A lower bound worked in full for H₃NSiH₂⁺, (3e, 3o)

The model geometry is Cs, with these bond lengths in Å: Si–N 1.93; N–H1, N–H2 1.03; N–H3 1.03; Si–H4, Si–H5 1.48. Angles: H3–N–Si 112°, H1–N–Si 112°, H4–Si–N 102°. Dihedrals: H3–N–Si–H4 60°, H1–N–Si–H4 −60°, H2–N–Si–H4 180°. H is the Coulomb Hamiltonian of 3 electrons in the 3 natural orbitals of a ²A′ CASSCF/def2-SVP solution, with 11 inner orbitals (8 a′, 3 a″) kept full.

Orbitals (Cs labels; main atomic weights):
1 (a′): σ(N–H3); N 2p 55%, H3 1s 34%
2 (a′): on Si; Si 3p 72%, Si 3s 21%
3 (a′): σ*(N–H3); H3 1s 60%, N 2p 25%

With E_pq = Σ_σ a†_pσ a_qσ, and leaving out the constant energy of the nuclei and inner orbitals, H = Σ h_pq E_pq + ½ Σ (pq|rs)(E_pq E_rs − δ_qr E_ps). The integrals below, rounded to whole millihartrees (mEh), define this finite model, whose lower bounds say nothing about the continuum. Those not related to them by permutation symmetry are zero.
h₁₁ = −1975, h₂₂ = −992, h₃₃ = −978, h₁₂ = 19, h₁₃ = 81, h₂₃ = 18
(11|11) = 738, (22|22) = 440, (33|33) = 783, (11|22) = 211, (11|33) = 729, (22|33) = 203
(12|12) = 6, (13|13) = 190, (23|23) = 3
(11|12) = −38, (11|13) = −55, (11|23) = −10, (12|13) = −3, (12|22) = 18, (12|23) = 1, (12|33) = −40, (13|22) = −22, (13|23) = −18, (13|33) = −29, (22|23) = 9, (23|33) = −14

Enclose its lowest doublet energy E by a trial state and a certificate short enough to check.

Energy bounds are rounded outwards (lower ones down, upper ones up), and floors on eigenvalues and the certificate's constant are rounded down. Gaps come from the printed energies.

The determinant Φ with occupations |210⟩ has E₀ = 2h₁₁ + h₂₂ + (11|11) + 2(11|22) − (12|12) = −3788. These orthogonal functions have its spin:
E₃₁²Φ/2, with coupling to Φ (13|13) = 190, lies −2h₁₁ + 2h₃₃ − (11|11) + (33|33) − 2(11|22) + 2(22|33) + (12|12) − (23|23) = 2026 above it
On Φ and these, H − E₀ has the lower triangle [0; 190, 2026]. The coefficients 1, −0.09 give E ≤ −3788 − 17.7894/1.0081 ≤ −3805.64. Full CI, which is numerically exact, gives E ≤ −3805.928, so the correlation energy E₀ − E is 17.928 mEh.

On 3 electrons, H is a sum over pairs of K = (h + h′)/2 + v, where h and h′ act on the pair's two electrons and v is their repulsion. A doublet has on average 1.5 singlet and 1.5 triplet pairs. Each costs at least K's lowest eigenvalue for its spin (the D condition). The normalized pair 11 has 2×(−1975)/2 + 738 = −1237.0, and 12 has (−1975 − 992)/2 + 211 ± 6. Here are K's blocks, as rounded lower triangles, each with a floor on its eigenvalues that was proved by exact elimination.
Singlet 11, 12, 13, 22, 23, 33: [−1237.0; −40.3, −1266.5; −20.5, −4.0, −557.5; 6.0, 38.9, 1.4, −552.0; −4.2, 19.5, −48.5, 25.5, −779.0; 190.0, −25.5, 16.3, 3.0, −7.1, −195.0] ≥ −1306.2
Triplet 12, 13, 23: [−1278.5; 2.0, −937.5; −17.5, −12.5, −785.0] ≥ −1279.2
So E ≥ −1.5×1306.2 − 1.5×1279.2 = −3878.1, a gap of 403% of the correlation energy.

Holes give the Q condition. The full shell has the Fock elements F₁₁ = −1975 + 738 + 2×211 − 6 + 2×729 − 190 = 447, F₂₂ = −992 + 440 + 2×211 − 6 + 2×203 − 3 = 267, F₃₃ = −978 + 783 + 2×729 − 190 + 2×203 − 3 = 1476, F₁₂ = −63, F₁₃ = −48 and F₂₃ = −4, and the energy tr(h + F) = −1755. Its 3 holes have −F for h and the same repulsion, and form 1.5 singlet and 1.5 triplet pairs.
Singlet 11, 12, 13, 22, 23, 33: [291.0; −9.2, −140.0; −43.8, −11.0, −42.5; 6.0, 70.0, 1.4, 173.0; −4.2, 3.0, −26.5, 15.6, −665.5; 190.0, −25.5, −7.1, 3.0, −17.0, −693.0] ≥ −733.2
Triplet 12, 13, 23: [−152.0; −5.0, −422.5; −1.0, 9.5, −671.5] ≥ −671.9
So E ≥ −1755 − 1.5×733.2 − 1.5×671.9 ≥ −3862.7, a gap of 317%.

Subtracting squares first does better. Let γ_pq = ⟨E_pq⟩ and Γ_pq,rs = Σ_στ ⟨a†_pσ a†_qτ a_sτ a_rσ⟩ = Γ_qp,sr = Γ_rs,pq in a real state, so that ⟨H⟩ = Σ h_pq γ_pq + ½ Σ (pr|qs) Γ_pq,rs. ‖B‖² is ⟨B†B⟩ summed over any spin components, P†_pq = a†_p↑a†_q↓ + a†_q↑a†_p↓ (one term if p = q), and σ_pq = a†_p σ a_q with Pauli's matrices.
s₁ = ‖P†₁₁ + 0.09P†₃₃ − 0.04P†₁₂‖² = 1.0113 − 1.0016γ₁₁ − 0.0016γ₂₂ − 0.0081γ₃₃ + 0.08γ₁₂ + 0.5Γ₁₁,₁₁ + 0.0016Γ₁₂,₁₂ + 0.0016Γ₁₂,₂₁ + 0.00405Γ₃₃,₃₃ − 0.08Γ₁₁,₁₂ + 0.09Γ₁₁,₃₃ − 0.0072Γ₁₂,₃₃
s₂ = ‖σ₁₁ + 0.09σ₁₃ − 0.01σ₃₁‖² = 3.0003γ₁₁ + 0.0243γ₃₃ + 0.54γ₁₃ − 3Γ₁₁,₁₁ − 0.0164Γ₁₃,₁₃ − 0.0082Γ₁₃,₃₁ − 0.48Γ₁₁,₁₃ + 0.0054Γ₁₁,₃₃
s₃ = ‖P†₁₂ + 0.09P†₂₃ + 0.04P†₁₁ − 0.02P†₃₃‖² = 2.0182 − 1.0016γ₁₁ − 1.0081γ₂₂ − 0.0085γ₃₃ − 0.08γ₁₂ − 0.18γ₁₃ + 0.0036γ₂₃ + 0.0008Γ₁₁,₁₁ + Γ₁₂,₁₂ + Γ₁₂,₂₁ + 0.0081Γ₂₃,₂₃ + 0.0081Γ₂₃,₃₂ + 0.0002Γ₃₃,₃₃ + 0.08Γ₁₁,₁₂ + 0.0072Γ₁₁,₂₃ − 0.0008Γ₁₁,₃₃ + 0.18Γ₁₂,₂₃ + 0.18Γ₁₂,₃₂ − 0.04Γ₁₂,₃₃ − 0.0036Γ₂₃,₃₃
s₄ = ‖σ₁₃ − 0.09σ₁₁ − 0.09σ₃₁‖² = 0.0486γ₁₁ + 3γ₃₃ − 0.54γ₁₃ − 0.0243Γ₁₁,₁₁ − 2.0162Γ₁₃,₁₃ − 1.0081Γ₁₃,₃₁ + 0.4914Γ₁₁,₁₃ + 0.54Γ₁₁,₃₃

In ⟨H⟩ − 1374.1s₁ − 142.4s₂ − 9.7s₃ − 2.4s₄, these coefficients change:
constant: −1.0113×1374.1 − 2.0182×9.7 ≥ −1409.21
γ₁₁: −1975 + 1.0016×1374.1 − 3.0003×142.4 + 1.0016×9.7 − 0.0486×2.4 ≈ −1016.35
γ₂₂: −992 + 0.0016×1374.1 + 1.0081×9.7 ≈ −980.02
γ₃₃: −978 + 0.0081×1374.1 − 0.0243×142.4 + 0.0085×9.7 − 3×2.4 ≈ −977.45
γ₁₂: 38 − 0.08×1374.1 + 0.08×9.7 ≈ −71.15
γ₁₃: 162 − 0.54×142.4 + 0.18×9.7 + 0.54×2.4 ≈ 88.15
γ₂₃: 36 − 0.0036×9.7 ≈ 35.97
Γ₁₁,₁₁: 369 − 0.5×1374.1 + 3×142.4 − 0.0008×9.7 + 0.0243×2.4 ≈ 109.2
Γ₁₂,₁₂: 211 − 0.0016×1374.1 − 9.7 ≈ 199.1
Γ₁₂,₂₁: 6 − 0.0016×1374.1 − 9.7 ≈ −5.9
Γ₁₃,₁₃: 729 + 0.0164×142.4 + 2.0162×2.4 ≈ 736.17
Γ₁₃,₃₁: 190 + 0.0082×142.4 + 1.0081×2.4 ≈ 193.59
Γ₂₃,₂₃: 203 − 0.0081×9.7 ≈ 202.92
Γ₂₃,₃₂: 3 − 0.0081×9.7 ≈ 2.92
Γ₃₃,₃₃: 391.5 − 0.00405×1374.1 − 0.0002×9.7 ≈ 385.93
Γ₁₁,₁₂: −76 + 0.08×1374.1 − 0.08×9.7 ≈ 33.15
Γ₁₁,₁₃: −110 + 0.48×142.4 − 0.4914×2.4 ≈ −42.83
Γ₁₁,₂₃: −6 − 0.0072×9.7 ≈ −6.07
Γ₁₁,₃₃: 190 − 0.09×1374.1 − 0.0054×142.4 + 0.0008×9.7 − 0.54×2.4 ≈ 64.27
Γ₁₂,₂₃: 2 − 0.18×9.7 ≈ 0.25
Γ₁₂,₃₂: −44 − 0.18×9.7 ≈ −45.75
Γ₁₂,₃₃: −36 + 0.0072×1374.1 + 0.04×9.7 ≈ −25.72
Γ₂₃,₃₃: −28 + 0.0036×9.7 ≈ −27.97
Sharing each, unrounded, among its equal moments gives new integrals, and a new K.
Singlet 11, 12, 13, 22, 23, 33: [−797.94; −1.71, −804.98; 0.88, −4.01, −67.14; 6.00, 0.30, 1.41, −540.02; −4.29, −0.71, −75.79, 25.44, −772.89; 64.27, −18.19, −9.85, 3.00, −7.06, −205.58] ≥ −805.65
Triplet 12, 13, 23: [−793.18; 1.99, −454.31; 0.96, −39.79, −778.74] ≥ −793.35
So E ≥ −1409.21 − 1.5×805.65 − 1.5×793.35 = −3807.71, a gap of 9.9%, and with the short trial state −3807.71 ≤ E ≤ −3805.64.

What each square buys, with the weights optimized afresh each time:
square | E ≥ with those up to it | E ≥ with all but it
s₁ | −3871.7 | −3878.0
s₂ | −3807.8 | −3855.9
s₃ | −3807.7 | −3807.8
s₄ | −3807.7 | −3807.7

A semidefinite program over all squares of aa, a†a† and a†a (DQG) certifies −3805.936 (a gap of 0.045%, in 0.01 s). Adding T1 and T2′, the sums of two squares of cubic operators whose three-electron terms cancel, gives −3805.929 (exact but for rounding).